Heat-bath dynamics of binary sequences without 0000 or 1111

Each site of an infinite chain holds 0 or 1. There may be no string 0000 and no string 1111. A configuration's weight has a factor 2 for each 1. At rate 1 each site is redrawn given all the others. Bound the generator's gap Δ in equilibrium.

All bounds are rounded outwards (lower ones down, upper ones up). The percentage width comes from the printed bounds, as does the percentage after “at least”, which is rounded down.

Minus the generator is H = Σhᵢ, with projectors hᵢ = 1 − (conditional average over site i). In each context, with a dot for that site, the odds of 0:1 are
1:2 in 001·001 001·010 001·011 001·100 001·101 010·010 010·011 010·100 010·101 010·110 011·001 011·010 011·011 100·100 100·101 100·110 and 10 more
Elsewhere its value is forced.
The moves connect all fillings of 3 or more sites, so only constants are invariant.

On 2 free sites (in parentheses) between fixed ones, the nonzero blocks of H are
000(10,11)001 (and 19 more with this spectrum): [[2,−2], [−1,1]]/3, eigenvalues 0, 1
001(00,01,10,11)010 (and 7 more with this spectrum): [[4,−2,−2,0], [−1,3,0,−2], [−1,0,3,−2], [0,−1,−1,2]]/3, eigenvalues 0, 1 (×2), 2
001(00,01,10)100 (and 12 more with this spectrum): [[4,−2,−2], [−1,1,0], [−1,0,1]]/3, eigenvalues 0, 1/3, 5/3
001(01,10,11)001 (and 12 more with this spectrum): [[2,0,−2], [0,2,−2], [−1,−1,2]]/3, eigenvalues 0, 2/3, 4/3

On 3 free sites, the slowest blocks of H are
001(001,010,011,101,110)001 (and 3 more with this spectrum): [[4,0,−2,−2,0], [0,4,−2,0,−2], [−1,−1,2,0,0], [−1,0,0,1,0], [0,−1,0,0,1]]/3, characteristic polynomial x(9x² − 15x + 2)(9x² − 21x + 8), eigenvalues 0, (5 − √17)/6, (7 − √17)/6, (5 + √17)/6, (7 + √17)/6
010(001,010,100,101,110)110 (and 3 more with this spectrum): [[2,0,0,−2,0], [0,2,0,0,−2], [0,0,4,−2,−2], [−1,0,−1,2,0], [0,−1,−1,0,2]]/3, characteristic polynomial x(9x² − 12x + 2)(9x² − 24x + 14), eigenvalues 0, (2 − √2)/3, (4 − √2)/3, (2 + √2)/3, (4 + √2)/3
011(001,010,011,101)001 (and 1 more with this spectrum): [[4,0,−2,−2], [0,2,−2,0], [−1,−1,2,0], [−1,0,0,1]]/3, characteristic polynomial x(x − 1)(9x² − 18x + 4), eigenvalues 0, (3 − √5)/3, 1, (3 + √5)/3

The transfer matrix on 000, 001, 010, 011, 100, 101, 110, 111 is [[0,2,0,0,0,0,0,0], [0,0,1,2,0,0,0,0], [0,0,0,0,1,2,0,0], [0,0,0,0,0,0,1,2], [1,2,0,0,0,0,0,0], [0,0,1,2,0,0,0,0], [0,0,0,0,1,2,0,0], [0,0,0,0,0,0,1,0]]. From x²(x⁶ − 2x⁴ − 6x³ − 14x² − 12x − 8) = 0 its top eigenvalue is 2.655, with left vector (1, 2.753, 3.037, 6.074, 2.655, 5.310, 4.011, 4.576) and right (1, 1.327, 1.519, 1.003, 1.377, 1.327, 1.519, 0.5720). Unrounded, these give P(0001) = 0.02876, P(0010) = 0.04529, P(0011) = 0.05982, P(0100) = 0.04529, P(0101) = 0.08735, P(0110) = 0.09992, P(0111) = 0.07527, P(1000) = 0.02876, P(1001) = 0.07636, P(1010) = 0.08735, P(1011) = 0.11537, P(1100) = 0.05982, P(1101) = 0.11537, P(1110) = 0.07527.

Upper bounds. A test function Σₓe^(ikx)uₓ gives Δ ≤ f/S, its Dirichlet form over its variance, per site. Below, [w] is 1 where the string w occurs and 0 elsewhere. For u = [0] at k = π, f sums probability × rate × |change|² over one direction of each move that contributes: 100(1→0)1 0.043455 × 1/3 × 1; 10(1→0)01 0.057520 × 1/3 × 1; 10(1→0)1 0.11537 × 1/3 × 1; 1(1→0)001 0.043455 × 1/3 × 1; 1(1→0)01 0.11537 × 1/3 × 1; 1(1→0)1 0.075272 × 1/3 × 1. S is the Fourier sum of the covariances at all distances, and both come from unrounded values. The best few distinct bounds from each length of string, with k the best multiple of π/2 or π/3 for each u:
u | mean | covariance at distance 0, 1, … | k | S | f | Δ ≤
[0] | 0.442 | 0.247, −0.0612, −0.0337 | π | 0.3798 | 0.1501 | 0.396
[01] | 0.308 | 0.213, −0.0948, −0.00741 | π/2 | 0.264 | 0.150 | 0.569
[11] | 0.250 | 0.188, 0.0125, −0.0627 | π/2 | 0.3676 | 0.1561 | 0.425
[011] | 0.175 | 0.144, −0.0307, −0.0307 | π/2 | 0.2374 | 0.1310 | 0.552
[101] | 0.203 | 0.162, −0.0411, 0.0164 | π | 0.3165 | 0.1787 | 0.565
[0111] | 0.0753 | 0.0696, −0.00567, −0.00567, −0.00567 | π | 0.0978 | 0.0706 | 0.722
Optimizing u on 4, 5, 6, 7, 9 sites (6, 12, 22, 40, 136 parameters, 0.2 s) gives Δ ≤ 0.343, 0.315, 0.313, 0.312, 0.312 at k = π.

Lower bounds. Let εₘ be the least nonzero level of m consecutive terms with the worst fixed boundary. Terms more than 3 apart commute, so their products are ≥ 0, and ‖h‖ ≤ 1. Squaring the block and adding its translates, as Knabe did, then gives Δ ≥ (mεₘ − 3²)/(m − 3), which no length below makes positive. More flexibly, a semidefinite program makes Σᵢⱼhᵢhⱼ/(m − |i − j|) − γΣhᵢ/m + Y⊗1 − 1⊗Y ≥ 0 on the block, where Y acts on the excited states of m − 1 terms, within each class of strings that they connect. Over all translates Y cancels and only distant products are missing, so H² ≥ γH and Δ ≥ γ.
m | largest matrix | εₘ ≥ | that boundary | unknowns in Y | γ | seconds
4 | 12 | 0.1461 | 000…001 | 620 | 0.0482 | 0.5
5 | 22 | 0.1779 | 100…001 | 2310 | 0.272 | 4
6 | 41 | 0.2333 | 011…001 | 8226 | 0.299 | 78
7 | 75 | 0.2427 | 011…110 | – | not run | 0.08
8 | 137 | 0.2500 | 011…111 | – | not run | 0.3

What mattered at m = 4. Each version of that inequality is limited by a worst block state (uncertified), whose products at distance 0, 1, … add up to about the best γ, in units of its energy. With Y = 0 it has 42, 8, 8, 42% of its energy on successive terms, whereas Y forces equal shares.
version | % of its energy in the leading contexts | products by distance | γ
Y = 0 | 011·001: 37, 100·110: 37, 001·010: 6, 010·100: 6, the rest: 14 | 1.000, −0.088, −0.150, −1.960 | none
full | 101·101: 8.9, 011·011: 8.5, 110·110: 8.5, 011·001: 7.9, the rest: 66.2 | 1.0000, −0.4095, −0.3291, −0.2131 | 0.0482

So 0.299 ≤ Δ ≤ 0.312, a width of 4.2% of the upper bound. The level ε₈ ≤ 0.2501, with 18, 23, 4, 5, 5, 4, 23, 18% of its energy on successive terms (averaged over its degenerate states), lies at least 16% below Δ: the ends put it inside the bulk gap.